Bosons with attraction between neighbours on the fluorite lattice at filling 1/2

Each site of the infinite fluorite lattice (fcc A sites, bonded to B sites in all the tetrahedral holes) holds any number of bosons, n = b†b. An A site (1/3 of all) has 8 neighbours, and a B site has 4 neighbours.
H = −Σ_⟨ij⟩ K_ij − (1/3) Σ_⟨ij⟩ n_i n_j + Σ u_i, with K_ij = b_i†b_j + h.c. and u = 10n(n − 1).
Bound e, the lowest energy per site at mean density ⟨n⟩ = 1/2.

Bounds and percentage ranges are rounded outwards (lower ends down, upper ends up), and the tail's coefficients down. Gaps and other percentages come from the printed numbers.

Anderson's bound writes H as a sum of overlapping cluster Hamiltonians h, each at least its lowest level. A chemical potential handles the density: replacing u by v = u + 1.1n shifts e by 0.55. Each h conserves N = Σ n, so small N can be diagonalized (levels at or near the minimum are rounded down, to certified floors). For the tail of large N, h is bounded by a sum of one-site floors, since ±K_ij ≤ n_i + n_j, and 2n_i n_j ≤ n_i² + n_j².
A bond, from A to B, has h = −K₁₂ − (1/3)n₁n₂ + (1/8)v₁ + ¼v₂. On |0, 2⟩, |1, 1⟩, |2, 0⟩ it is [5.55, −√2, 0; −√2, 19/240, −√2; 0, −√2, 2.775]. For N = 0…2 the lowest levels are 0, −0.7962, −0.7961. For whole n the floor is (13/12)n² − 2.1125n ≥ 2n − 467/120 on A and (7/3)n² − 3.225n ≥ 2n − 347/120 on B, so h ≥ 2N − 407/60, which is at least −0.7834 from N = 3 on. So e ≥ −0.55 + 8/3 × (−0.7962) ≥ −2.674.

For the star of bonds around an A site, let h be 0.99u + 2.05n at the centre, plus the mean of 1.98u + 4.1n − 7.92K − (194/75)n n_centre over its 8 neighbours. For N = 0…7 the lowest levels are 0, −1.623, −2.49, −3.003, −3.2472, −3.2466, −2.995, −2.458, and none is below −1.551 from there to N = 11. For whole n the floor is 8.6066n² − 15.77n ≥ 3.9n − 11.0634 on the centre and (347/150)n² − 2.9525n ≥ 3.9n − 4.5392 on each of 8 tips, so h ≥ 3.9N − 47.377, which is at least −0.577 from N = 12 on.
For the star of bonds around a B site, let h be 0.01u + 0.04n at the centre, plus the mean of 0.005u + 0.02n − 0.04K − 0.04n n_centre over its 4 neighbours. For N = 0…6 the lowest levels are 0, −0.004, −0.007, −0.0092, −0.009, −0.005, 0.006, and none is below 0.022 from there to N = 10. For whole n the floor is 0.08n² − 0.1n ≥ 0.0195n − 0.0395 on the centre and 0.0075n² − 0.0175n ≥ 0.0195n − 0.044 on each of 4 tips, so h ≥ 0.0195N − 0.2155, which is at least −0.001 from N = 11 on.
The stars add up to H with u replaced by u + 2.09n, so e ≥ −1.045 + 1/3 × (−3.2472) + 2/3 × (−0.0092) ≥ −2.134.

Trial states bound e from above. The best Gutzwiller product of one-site states that was found has probabilities P(0), P(1), … ≈ 0.441, 0.524, 0.034, 0.001, <0.001, … with |⟨b⟩| = 0.68 on A, and 0.558, 0.432, 0.010, <0.001, … with |⟨b⟩| = 0.59 on B. From its unrounded amplitudes, on-site energy 0.382, neighbours' interaction −0.239 and hopping −2.123 give e ≤ −1.980. Products of clusters of 2 and 1 sites, holding 1/8 of the bonds, give −1.985. Those of 4 sites, holding 5/16 of the bonds, give −1.993.

In the table, a cluster's bonds first have equal weights within a class, each with its share of its ends. Then each u, n, K_ij and n_i n_j gets its own weight. The chemical potential is optimized for every entry. Sectors up to the listed N (lower for a row's smaller clusters) are certified one by one, on symmetric states, which hold the lowest level by Perron–Frobenius. A double star is a bond and every bond that touches it. Gaps from the reweighted bounds to −1.993 are relative to T = 2.13, the size of the hopping energy in the cluster product.
clusters | sites | N ≤ | states in the largest sector | e ≥ (equal) | e ≥ (reweighted) | gap | seconds
bonds | 2 | 24 | 25 | −2.673 | −2.673 | 32% | 0.1
4-rings | 4 | 6 | 30 | −2.313 | −2.313 | 15% | 0.04
two 4-rings on one bond | 6 | 9 | 1036 | −2.222 | −2.210 | 10% | 0.8
stars | 9, 5 | 26 | 7332 | −2.171 | −2.133 | 6.6% | 7
double stars | 12 | 20 | 115662 | −2.129 | −2.109 | 5.4% | 150

Once averaged over the lattice's symmetries, a state has the same ⟨n⟩, ⟨u⟩ and ⟨K⟩ throughout each class, and reweighting exploits that. The optimum of the equally weighted double stars has these uncertified averages:
part | averages | its best share of the class's u or K
α: 1 B site of degree 4 | ⟨n⟩ = 0.46, ⟨u⟩ = 0.18 | 0.45
β: 1 A site of degree 8 | ⟨n⟩ = 0.60, ⟨u⟩ = 0.64 | 0.85
γ: 7 B sites of degree 1 | ⟨n⟩ = 0.44, ⟨u⟩ = 0.17 | 0.55
δ: 3 A sites of degree 1 | ⟨n⟩ = 0.62, ⟨u⟩ = 0.57 | 0.15
1 bond α–β | ⟨K⟩ = 0.75 | 0.28
7 bonds β–γ | ⟨K⟩ = 0.84 | 0.55
3 bonds α–δ | ⟨K⟩ = 0.88 | 0.17
After reweighting, ⟨u⟩ = 0.18 on B sites, ⟨u⟩ = 0.65 on A sites and ⟨K⟩ = 0.84 on bonds. Leaving the weights of n, of u or of the bonds unoptimized gives −2.111, −2.113 or −2.128. With all weights free, also making equivalent sites agree on every P(n) up to n = 4 adds nothing visible. At the reweighted optimum (−2.109) the 12-site cluster has N = 6. Thus −2.109 ≤ e ≤ −1.993, and the Gutzwiller bound is too high by 0.61% to 6.1% of T.

With the hopping scaled by s, using reweighted two 4-rings on one bond:
s | e ≥ | Gutzwiller e ≤ | its largest |⟨b⟩|
1/4 | −0.623 | −0.592 | 0.55
1/2 | −1.112 | −1.004 | 0.60
3/4 | −1.645 | −1.469 | 0.64
5/4 | −2.800 | −2.528 | 0.70
3/2 | −3.410 | −3.104 | 0.73
2 | −4.673 | −4.318 | 0.75
As e is concave in s, the true hopping energy at s = 1 is at least (−4.673 + 1.993)/1 = −2.68 and at most (−1.993 + 0.623)/0.75 < −1.826.